One electron on the bare nuclei of C₃H₅BO₂ (SMILES C=C=CB(O)O)

The 11 nuclei of C₃H₅BO₂ are fixed by this idealized Z-matrix, in bohr and degrees:
C1
C2 C1 2.45
C3 C2 2.45 C1 180
B4 C3 2.95 C2 121
O5 B4 2.75 C3 120 C2 180
O6 B4 2.75 C3 121 C2 0
H7 C1 2.05 C2 120 B4 175
H8 C1 2.05 C2 120 H7 180
H9 C3 2.05 C2 120 B4 180
H10 O5 1.85 B4 105 C3 −90
H11 O6 1.85 B4 105 C3 90
One nonrelativistic electron in ℝ³ has H = −½Δ − Σ Zᵢ/rᵢ in atomic units. We enclose the deepest levels of this ion, C₃H₅BO₂⁴³⁺.

Bounds are rounded outwards (lower ones down, upper ones up). Percentages come from the printed numbers.

Near a nucleus Z, the other 10 attract by Φ + U₁ + U₂ + …, where the multipole Uₗ has the angular mean square (Mₗrˡ)²/(2l+1), so M₁ is the field. Its 1s level should be near e = −Z²/2 − Φ. Distances are shown rounded, but all sums use them unrounded.
C1: Φ = 6/2.45 + 6/4.9 + 5/6.90 + 8/9.50 + 8/7.13 + 2×1/2.05 + 1/6.19 + 1/10.1 + 1/7.50 ≈ 7.732, so e ≈ −25.732. The fields, 1.0 from C2, 0.25 from C3, 0.24 from H7, 0.24 from H8 and 6 more, combine to M₁ = 1.37; M₂ = 0.491 and M₃ = 0.242.
C2: Φ = 2×6/2.45 + 5/4.71 + 8/7.16 + 8/5.63 + 3×1/3.90 + 1/7.82 + 1/6.18 ≈ 9.556, so e ≈ −27.556. The fields, 1.0 from C1, 1.0 from C3, 0.25 from O6, 0.23 from B4 and 6 more, combine to M₁ = 0.579; M₂ = 0.894 and M₃ = 0.014.
C3: Φ = 6/4.9 + 6/2.45 + 5/2.95 + 8/4.94 + 8/4.96 + 2×1/6.19 + 1/2.05 + 1/5.64 + 1/5.67 ≈ 9.766, so e ≈ −27.766. The fields, 1.0 from C2, 0.57 from B4, 0.33 from O5, 0.32 from O6 and 6 more, combine to M₁ = 0.992; M₂ = 0.534 and M₃ = 0.248.
B4: Φ = 6/6.90 + 6/4.71 + 6/2.95 + 2×8/2.75 + 1/8.60 + 1/7.48 + 1/4.33 + 2×1/3.69 ≈ 11.019, so e ≈ −23.519. The fields, 1.1 from O5, 1.1 from O6, 0.69 from C3, 0.27 from C2 and 6 more, combine to M₁ = 0.203; M₂ = 0.563 and M₃ = 0.293.
O5: Φ = 6/9.50 + 6/7.16 + 6/4.94 + 5/2.75 + 8/4.74 + 1/11.0 + 1/10.2 + 1/5.35 + 1/1.85 + 1/5.46 ≈ 7.290, so e ≈ −39.290. The fields, 0.66 from B4, 0.36 from O6, 0.29 from H10, 0.25 from C3 and 6 more, combine to M₁ = 1.37; M₂ = 0.299 and M₃ = 0.153.
O6: Φ = 6/7.13 + 6/5.63 + 6/4.96 + 5/2.75 + 8/4.74 + 1/9.12 + 1/6.93 + 1/6.78 + 1/5.46 + 1/1.85 ≈ 7.747, so e ≈ −39.747. The fields, 0.66 from B4, 0.36 from O5, 0.29 from H11, 0.24 from C3 and 6 more, combine to M₁ = 1.34; M₂ = 0.265 and M₃ = 0.151.

Cutting space into disjoint balls and their exterior, with Neumann conditions, lowers every level. For a nucleus alone in a ball of radius d, the slopes of hydrogen's regular s and p solutions at Zd give floors, in units of Z²: O (d = 1.1) has its first two levels above −0.501×64 and −0.151×64; C (d = 0.9) has its first two levels above −0.504×36 and −0.183×36; B (d = 0.9) has its first two levels above −0.514×25 and −0.198×25; H (d = 0.6) has no level under −2.557. In B4's ball the others attract by at most Σ Z/(distance − 0.9) ≈ 6/5.999 + 6/3.81 + 6/2.05 + 2×8/1.85 + 1/7.70 + 1/6.58 + 1/3.43 + 2×1/2.79, which rounds up to 15.5. The exterior's potential is harmonic, so it is lowest on some ball's surface. For each ball, here are that attraction, the floors under its first two levels, and the floor under the potential on its surface.
ball | others | first | second | surface
C1 | 10.7 | −28.9 | −17.3 | −17.4
C2 | 13.4 | −31.6 | −20.0 | −20.1
C3 | 13.5 | −31.7 | −20.1 | −20.2
B4 | 15.5 | −28.4 | −20.5 | −21.1
O5 | 10.6 | −42.7 | −20.3 | −17.9
O6 | 11.2 | −43.3 | −20.9 | −18.5
H11 (the worst H) | 13.5 | −16.1 | – | −15.2
So at most 6 levels lie under ρ = −21.1, set by B4's surface, and the ground energy is at least −43.3, against −968 for the united atom.

With that count, Temple's lower bound lies about σ²/(−21.1 − e) under the energy of a trial function with variance σ². A plain 1s has σ² ≈ M₁²/Z² + 9M₂²/2Z⁴ + 45M₃²/Z⁶. The factor 1 + Σ Uₗ(1/(lZ²) + r/((l+1)Z)), over l ≤ L, cancels those multipoles and gains about 9M₁²/4Z⁴ + 15M₂²/2Z⁶ + 525M₃²/8Z⁸.
C1: σ² ≈ 1.37²/36 + 0.491²/288 + 0.242²/1037 ≈ 0.053, and with every remainder bounded it is at most 0.054, costing 0.054/4.63 = 0.012. Polarizing gains 0.0033 + 3.9×10⁻⁵ + 2.3×10⁻⁶, and leaves σ² ≤ 0.0014, 0.00021, 0.00013 for L = 1, 2, 3.
C2: σ² ≈ 0.579²/36 + 0.894²/288 + 0.014²/1037 ≈ 0.012, and with every remainder bounded it is at most 0.013, costing 0.013/6.46 = 0.0020. Polarizing gains 0.00058 + 0.00013 + 7.7×10⁻⁹, and leaves σ² ≤ 0.0030, 3.2×10⁻⁵, 3.2×10⁻⁵ for L = 1, 2, 3.
C3: σ² ≈ 0.992²/36 + 0.534²/288 + 0.248²/1037 ≈ 0.028, and with every remainder bounded it is at most 0.029, costing 0.029/6.67 = 0.0043. Polarizing gains 0.0017 + 4.6×10⁻⁵ + 2.4×10⁻⁶, and leaves σ² ≤ 0.0012, 0.00012, 3.8×10⁻⁵ for L = 1, 2, 3.
B4: σ² ≈ 0.203²/25 + 0.563²/139 + 0.293²/347 ≈ 0.0042, and with every remainder bounded it is at most 0.0045, costing 0.0045/2.42 = 0.0019. Polarizing gains 0.00015 + 0.00015 + 1.4×10⁻⁵, and leaves σ² ≤ 0.0028, 0.00036, 4.8×10⁻⁵ for L = 1, 2, 3.
O5: σ² ≈ 1.37²/64 + 0.299²/910 + 0.153²/5825 ≈ 0.029, and with every remainder bounded it is at most 0.030, costing 0.030/18.2 = 0.0016. Polarizing gains 0.0010 + 2.6×10⁻⁶ + 9.2×10⁻⁸, and leaves σ² ≤ 0.00015, 1.4×10⁻⁵, 8.8×10⁻⁶ for L = 1, 2, 3.
O6: σ² ≈ 1.34²/64 + 0.265²/910 + 0.151²/5825 ≈ 0.028, and with every remainder bounded it is at most 0.029, costing 0.029/18.6 = 0.0016. Polarizing gains 0.00099 + 2.0×10⁻⁶ + 8.9×10⁻⁸, and leaves σ² ≤ 0.00012, 1.3×10⁻⁵, 8.1×10⁻⁶ for L = 1, 2, 3.

Lehmann's method treats the 6 functions together: if (H−λ)(H−ρ) is negative on the span of m of them, m levels lie between λ and ρ. Terms between sites are bounded by Cauchy–Schwarz. This and Ritz's upper bounds take 0.8 s of interval arithmetic. The table has each level's enclosure without polarization, its widths before rounding as L grows, and the best enclosure.
level | near | L=0 | widths at L=1, 2, 3 | best | width/Φ
1 | O6 | [−39.7485, −39.7469] | 6×10⁻⁶, 6×10⁻⁷, 4×10⁻⁷ | [−39.7479143, −39.7479138] | 6×10⁻⁶%
2 | O5 | [−39.2916, −39.2899] | 8×10⁻⁶, 7×10⁻⁷, 4×10⁻⁷ | [−39.2909880, −39.2909875] | 7×10⁻⁶%
3 | C3 | [−27.7701, −27.7657] | 0.0002, 3×10⁻⁵, 1×10⁻⁵ | [−27.76748, −27.76746] | 0.0002%
4 | C2 | [−27.5578, −27.5558] | 0.0005, 1×10⁻⁵, 1×10⁻⁵ | [−27.55658, −27.55656] | 0.0002%
5 | C1 | [−25.744, −25.731] | 0.0003, 4×10⁻⁵, 3×10⁻⁵ | [−25.73493, −25.73490] | 0.0004%
6 | B4 | [−23.5212, −23.5192] | 0.001, 0.0001, 2×10⁻⁵ | [−23.51963, −23.51960] | 0.0003%

The O levels spread over at least 0.456, from O6 up to O5. The C levels spread over at least 2.03, from C3 up to C1. To more digits C1's e is in [−25.7315959, −25.7315958], so level 5 lies between 0.00330 and 0.00334 below it. The balls' −43.3 was 8.9% too low.